Diamagnetism and the Landau bound combined

(a) A particle in the plane has H = Π² + V, where Π = p − A and ħ = 2m = 1. The field curl A is B = 6r, and V = 2r⁴ + r². Enclose its lowest energy E₀ over all angular momenta.
(b) As in (a), with V = 3r⁴ + r².
(c) As in (a), with V = 4r⁴ + r².

Bounds are rounded outwards (lower ones down, upper ones up). Gaps and percentages come from the rounded numbers as printed.

(a) As [Π₁, Π₂] = iB, Π² − B is a square. By the diamagnetic inequality also Π² ≥ div W − W² for any radial field W, with div W = W′ + W/r. Mixing them in shares θ and 1 − θ gives H ≥ U = V + θB + (1 − θ)(div W − W²).

θ = 1 has U = 2r⁴ + r² + 6r, and so E₀ ≥ 0.

θ = 0 with W = r²/3 + 5r/3 has
  U = 2r⁴ + r² + (−r⁴/9 − 10r³/9 − 25r²/9 + r + 10/3) = 17r⁴/9 − 10r³/9 − 16r²/9 + r + 10/3
  U − 25/8 = 17r⁴/9 − 10r³/9 − 16r²/9 + r + 5/24 = (r − 5/6)²(17r²/9 + 55r/27 + 3/10) + r²/180 + 83r/972 ≥ 0
so E₀ ≥ 25/8 > 3.12.

θ = 1/2 with W = 3r + 1/6 has
  U = 2r⁴ + r² + (1/2)·6r + (1/2)(−9r² − r + 215/36 + 1/(6r)) = 2r⁴ − 7r²/2 + 5r/2 + 215/72 + 1/(12r)
  r(U − 18/5) = 2r⁵ − 7r³/2 + 5r²/2 − 221r/360 + 1/12 = (r − 2/3)²[(25/27)(r − 9/20)² + 2r³ + 47r²/27] + 7r²/432 + 7r/1080 ≥ 0
so E₀ ≥ 18/5 = 3.6.

Upper bound. Take A azimuthal, of size 2r². Radial states see the potential 6r⁴ + r². The state ψ = e^(−ar²/2) has ⟨rⁿ⁺²⟩/⟨rⁿ⟩ = (n + 2)/(2a), and kinetic energy a. So ⟨H⟩ = a + 12/a² + 1/a, which has a minimum near a = 3.00, and a = 3 gives E₀ ≤ 3 + 4/3 + 1/3 = 14/3 < 4.67.

So 3.60 ≤ E₀ ≤ 4.67, a gap of 28% of ⟨Π²⟩ (3.83). Numerically (uncertified) E₀ ≈ 4.611. On the same scale the lower bounds 0.00, 3.12 and 3.60 miss it by 120%, 39% and 26%, and the upper by 1.5%.

(b) θ = 1 has U = 3r⁴ + r² + 6r, and so E₀ ≥ 0.

θ = 0 with W = 3r²/4 + 7r/4 has
  U = 3r⁴ + r² + (−9r⁴/16 − 21r³/8 − 49r²/16 + 9r/4 + 7/2) = 39r⁴/16 − 21r³/8 − 33r²/16 + 9r/4 + 7/2
  U − 7/2 = 39r⁴/16 − 21r³/8 − 33r²/16 + 9r/4 = r(r − 1)²(39r/16 + 9/4) ≥ 0
so E₀ ≥ 7/2 = 3.5.

θ = 1/2 with W = 10r/3 + 1/15 has
  U = 3r⁴ + r² + (1/2)·6r + (1/2)(−100r²/9 − 4r/9 + 1499/225 + 1/(15r)) = 3r⁴ − 41r²/9 + 25r/9 + 1499/450 + 1/(30r)
  r(U − 15/4) = 3r⁵ − 41r³/9 + 25r²/9 − 377r/900 + 1/30 = (r − 2/3)²[(r − 1/6)²(3r + 27/10) + 1783r²/800 + 119r/1200] + 57r⁴/800 + 241r³/3600 ≥ 0
so E₀ ≥ 15/4 = 3.75.

Upper bound. Take A azimuthal, of size 2r². Radial states see the potential 7r⁴ + r². The state ψ = e^(−ar²/2) has ⟨rⁿ⁺²⟩/⟨rⁿ⟩ = (n + 2)/(2a), and kinetic energy a. So ⟨H⟩ = a + 14/a² + 1/a, which has a minimum near a = 3.15, and a = 3 gives E₀ ≤ 3 + 14/9 + 1/3 = 44/9 < 4.89.

So 3.75 ≤ E₀ ≤ 4.89, a gap of 29% of ⟨Π²⟩ (3.90). Numerically (uncertified) E₀ ≈ 4.819. On the same scale the lower bounds 0.00, 3.50 and 3.75 miss it by 124%, 34% and 27%, and the upper by 1.8%.

(c) θ = 1 has U = 4r⁴ + r² + 6r, and so E₀ ≥ 0.

θ = 0 with W = r²/2 + 2r has
  U = 4r⁴ + r² + (−r⁴/4 − 2r³ − 4r² + 3r/2 + 4) = 15r⁴/4 − 2r³ − 3r² + 3r/2 + 4
  U − 15/4 = 15r⁴/4 − 2r³ − 3r² + 3r/2 + 1/4 = r(r − 3/4)²(15r/4 + 29/8) + (21/64)(r − 23/28)² + 205/7168 ≥ 0
so E₀ ≥ 15/4 = 3.75.

θ = 1/4 with W = r²/3 + 8r/3 has
  U = 4r⁴ + r² + (1/4)·6r + (3/4)(−r⁴/9 − 16r³/9 − 64r²/9 + r + 16/3) = 47r⁴/12 − 4r³/3 − 13r²/3 + 9r/4 + 4
  U − 31/8 = 47r⁴/12 − 4r³/3 − 13r²/3 + 9r/4 + 1/8 = (r − 3/4)²(47r²/12 + 109r/24 + 2/9) + 31r²/576 + 11r/384 ≥ 0
so E₀ ≥ 31/8 = 3.875.

Upper bound. Take A azimuthal, of size 2r². Radial states see the potential 8r⁴ + r². The state ψ = e^(−ar²/2) has ⟨rⁿ⁺²⟩/⟨rⁿ⟩ = (n + 2)/(2a), and kinetic energy a. So ⟨H⟩ = a + 16/a² + 1/a, which has a minimum near a = 3.28, and a = 7/2 gives E₀ ≤ 7/2 + 64/49 + 2/7 = 499/98 < 5.092.

So 3.875 ≤ E₀ ≤ 5.092, a gap of 31% of ⟨Π²⟩ (3.97). Numerically (uncertified) E₀ ≈ 5.0094. On the same scale the lower bounds 0.000, 3.750 and 3.875 miss it by 126%, 32% and 29%, and the upper by 2.1%.